Rydberg blockade on a king's graph with vacancies (19 atoms), at detuning Δ = 6

19 atoms sit on a square grid of spacing 1 (dots are empty):
  1  .  2  3  4
  .  5  6  7  8
  .  9 10 11 12
 13  . 14  .  .
 15 16 17 18 19
A radius of 1.6 blockades 40 pairs. No such pair may be doubly excited. In units of half the Rabi frequency, H = −Σ σˣᵢ − Δk on the allowed configurations, where k counts excited atoms and Δ = 6. Bound the lowest energy E₀.

Bounds, including those on Hψ/ψ, ⟨k⟩ and the cliques' levels, are rounded outwards (lower ones down, upper ones up) unless marked ≈. Widths come from the printed bounds.

Keeping the blockade only inside the cliques {1}, {2}, {3,4,7,8}, {5,6,9,10}, {11,12}, {13,15,16}, {14,17,18}, {19} enlarges the space, which can only lower the energy. Each clique is then a superatom whose drive grows as √size, with lowest level −(6 + √(36 + 4×4))/2 > −6.606, −(6 + √(36 + 4×3))/2 > −6.465, −(6 + √(36 + 4×2))/2 > −6.317 and −(6 + √(36 + 4×1))/2 > −6.163, so E₀ ≥ −2×6.606 − 2×6.465 − 6.317 − 3×6.163 = −50.948.

Off-diagonal elements are ≤ 0, so E₀ ≥ min Hψ/ψ for any ψ > 0 (Barta). The N(k) configurations with k excitations leave at most F(k) atoms free to be excited. Take ψ = 2.5ᵏ. Then Hψ/ψ (last column) is lowest for an excited set that leaves the most free:
k | N | such a set | its free atoms | F | −k/2.5 − 6k − 2.5F ≥
0 | 1 | {} | {1…19} | 19 | −47.5
1 | 19 | {1} | {2,3,4,6…19} | 17 | −48.9
2 | 131 | {1,19} | {2,3,4,6…17} | 15 | −50.3
3 | 425 | {1,15,19} | {2,3,4,6…12,14,17} | 12 | −49.2
4 | 702 | {1,15,17,19} | {2,3,4,6…12} | 10 | −50.6
5 | 597 | {1,2,4,12,19} | {9,10,13…17} | 7 | −49.5
6 | 258 | {1,2,4,10,12,19} | {13,15,16,17} | 4 | −48.4
7 | 53 | {1,2,4,9,15,17,19} | {11,12} | 2 | −49.8
8 | 4 | {1,2,4,9,11,15,17,19} | {} | 0 | −51.2
So this ψ gives E₀ ≥ −51.20. From above, ψ = 9.7ᵏ weights the rows by N×94.09ᵏ, mostly k = 7 (12.3%) and k = 8 (87.1%). The unrounded weights give ⟨k⟩ ≥ 7.864, so E₀ ≤ −(6 + 2/9.7)⟨k⟩ ≤ −48.80.

Now let ψ be any function of k. Barta gives E₀ ≥ −50.56 if every ratio r(k) = ψ(k+1)/ψ(k) has F(k)r(k) ≤ 50.56 − 6k − k/r(k−1). Rounding each down:
  r(0) = 50.56/19 → 2.661
  r(1) = (50.56 − 6 − 1/2.661)/17 → 2.599
  r(2) = (50.56 − 12 − 2/2.599)/15 → 2.519
  r(3) = (50.56 − 18 − 3/2.519)/12 → 2.614
  r(4) = (50.56 − 24 − 4/2.614)/10 → 2.502
  r(5) = (50.56 − 30 − 5/2.502)/7 → 2.651
  r(6) = (50.56 − 36 − 6/2.651)/4 → 3.074
  r(7) = (50.56 − 42 − 7/3.074)/2 → 3.141
and finally 50.56 − 48 − 8/3.141 ≈ 0.013 ≥ 0. This is a tridiagonal eigenproblem with squared off-diagonals (k+1)F(k) = 19, 34, 45, 48, 50, 42, 28, 16. Rayleigh's upper bound replaces F(k) by its mean (k+1)N(k+1)/N(k), giving 19, 2²×131/19 ≈ 27.6, 3²×425/131 ≈ 29.2, 4²×702/425 ≈ 26.4, 5²×597/702 ≈ 21.3, 6²×258/597 ≈ 15.6, 7²×53/258 ≈ 10.1, 8²×4/53 ≈ 4.83.

Barta's and Rayleigh's bounds, each optimized separately, with parameters counted after symmetry and widths relative to the 1.552 that driving provably gains below −48:
  ψ(k), from the two tridiagonal eigenvalues (8 parameters): [−50.5510, −48.8095], 112%
  a factor per excited atom (19 parameters, 0.4 s): [−49.8120, −49.5147], 19%
  × a function of k (26 parameters, 0.4 s): [−49.7691, −49.5147], 16%
  × a factor per free atom (40 parameters, 2 s): [−49.5641, −49.5491], 0.97%
  × pair factors at distance 2 in the blockade graph (85 parameters, 8 s): [−49.5628, −49.5492], 0.88%
  eigenvector (all 2190 configurations): [−49.5521, −49.5520]

With 85 parameters, the ψ found by minimizing ⟨H⟩ has min Hψ/ψ ≈ −53.87, while Barta's best ψ has ⟨H⟩ ≈ −49.5470.

Eigenvectors also give E₀ ≥ −47.6153 at Δ = 5.75 and −51.4936 at 6.25. By concavity in Δ, the ground state's ⟨k⟩ lies between 4(49.552 − 47.6153) = 7.7468 and 4(51.4936 − 49.552) = 7.7664. So a measurement finds one of the 4 maximum independent sets with probability ≥ ⟨k⟩ − 7 ≥ 0.7468 (numerically 0.78).